Is there a gap in a chain that penalizes one entangled pair state?

Each site of an infinite chain has the states |0⟩, |1⟩, |2⟩, and H = Σhᵢ, where hᵢ acts on 2 consecutive sites as P₁, the projector on
P₁: 2|01⟩ − 2|12⟩ + |20⟩
Bound Δ, the infimum of the positive spectrum over all finite defects and domain walls between zero-energy states.

All bounds are rounded outwards (lower ones down, upper ones up). The percentage after “at least” comes from the printed bounds, and is rounded down.

Up to period 3, the repeating patterns on which no term acts are 0, 1, 2 and 021.

Upper bounds. H maps a finite defect in such patterns only to other shapes and positions of it, and any positive level among these is at least Δ (z is the Bloch phase per step, tried at ±1). A search of hundreds of defects for low levels gave these examples:
- …111 2 000… and …111 01 000… form a closed class, which travels in steps of 1. On it 9H = [[5−2z−2z⁻¹,−4+2z⁻¹], [−4+2z,4]]. At z = 1 there is 1 zero mode, and the next level is 5/9.
- …000 1 222… and …000 20 222… form a closed class, which travels in steps of 1. On it 9H = [[8−4z−4z⁻¹,2−2z⁻¹], [2−2z,1]]. At z = 1 there is 1 zero mode, and the next level is 1/9.

On 3 sites, h₁+h₂ splits the strings on which it acts into connected classes:
001 012 020 122 202: [[4,−4,2,0,0], [−4,8,−2,−4,2], [2,−2,1,0,0], [0,−4,0,4,−2], [0,2,0,−2,1]]/9, eigenvalues 0 (×3), 5/9, 13/9
010 101 112 120 200 (and 1 more with this spectrum): [[4,0,0,−4,2], [0,4,−4,2,0], [0,−4,4,−2,0], [−4,2,−2,5,−2], [2,0,0,−2,1]]/9, eigenvalues 0 (×3), 7/9, 11/9

Lower bounds. Let εₘ be the least nonzero level of m consecutive terms with open ends. Terms more than 1 apart commute, so their products are ≥ 0, and ‖h‖ ≤ 1. Squaring the block and adding its translates, as Knabe did, then gives Δ ≥ (mεₘ − 1)/(m − 1). A semidefinite program also finds a γ for which H² − γH splits into positive m-term pieces and positive distant products, so Δ ≥ γ.
m | largest matrix | εₘ ≥ | in the class of | Knabe | unknowns in the program | γ | seconds
2 | 5 | 5/9 | 001 | 1/9 | 1 | 1/9 | 0.01
3 | 15 | 0.3714 | 0001 | 0.0571 | – | not run | <0.01
4 | 29 | 0.2808 | 00001 | 0.0410 | – | not run | 0.02
5 | 87 | 0.2301 | 000001 | 0.0376 | – | not run | 0.05
6 | 181 | 0.1991 | 0000001 | 0.0389 | – | not run | 0.2

A short certificate, checked exactly, is M = {h₁,h₂} + (4/9)h₁ + (4/9)h₂ ≥ 0, with h² = h. The anticommutators have total weight 1 at distance 1, as in H², and farther terms commute and have products ≥ 0. So the translates of M add up to at most H² − (1/9)H, and Δ ≥ 1/9. On each class of connected states on which a term acts, M is
001 012 020 122 202: [[16,−32,8,16,−8], [−32,64,−16,−32,16], [8,−16,4,8,−4], [16,−32,8,16,−8], [−8,16,−4,−8,4]]/81, eigenvalues 0 (×4), 104/81
010 101 112 120 200 (and 1 more with this spectrum): [[16,−8,8,−20,8], [−8,16,−16,16,−4], [8,−16,16,−16,4], [−20,16,−16,28,−10], [8,−4,4,−10,4]]/81, eigenvalues 0 (×3), 14/81, 22/27

The certificate meets the last defect's level, so Δ = 1/9 exactly. The level ε₆ exceeds Δ by at least 79%.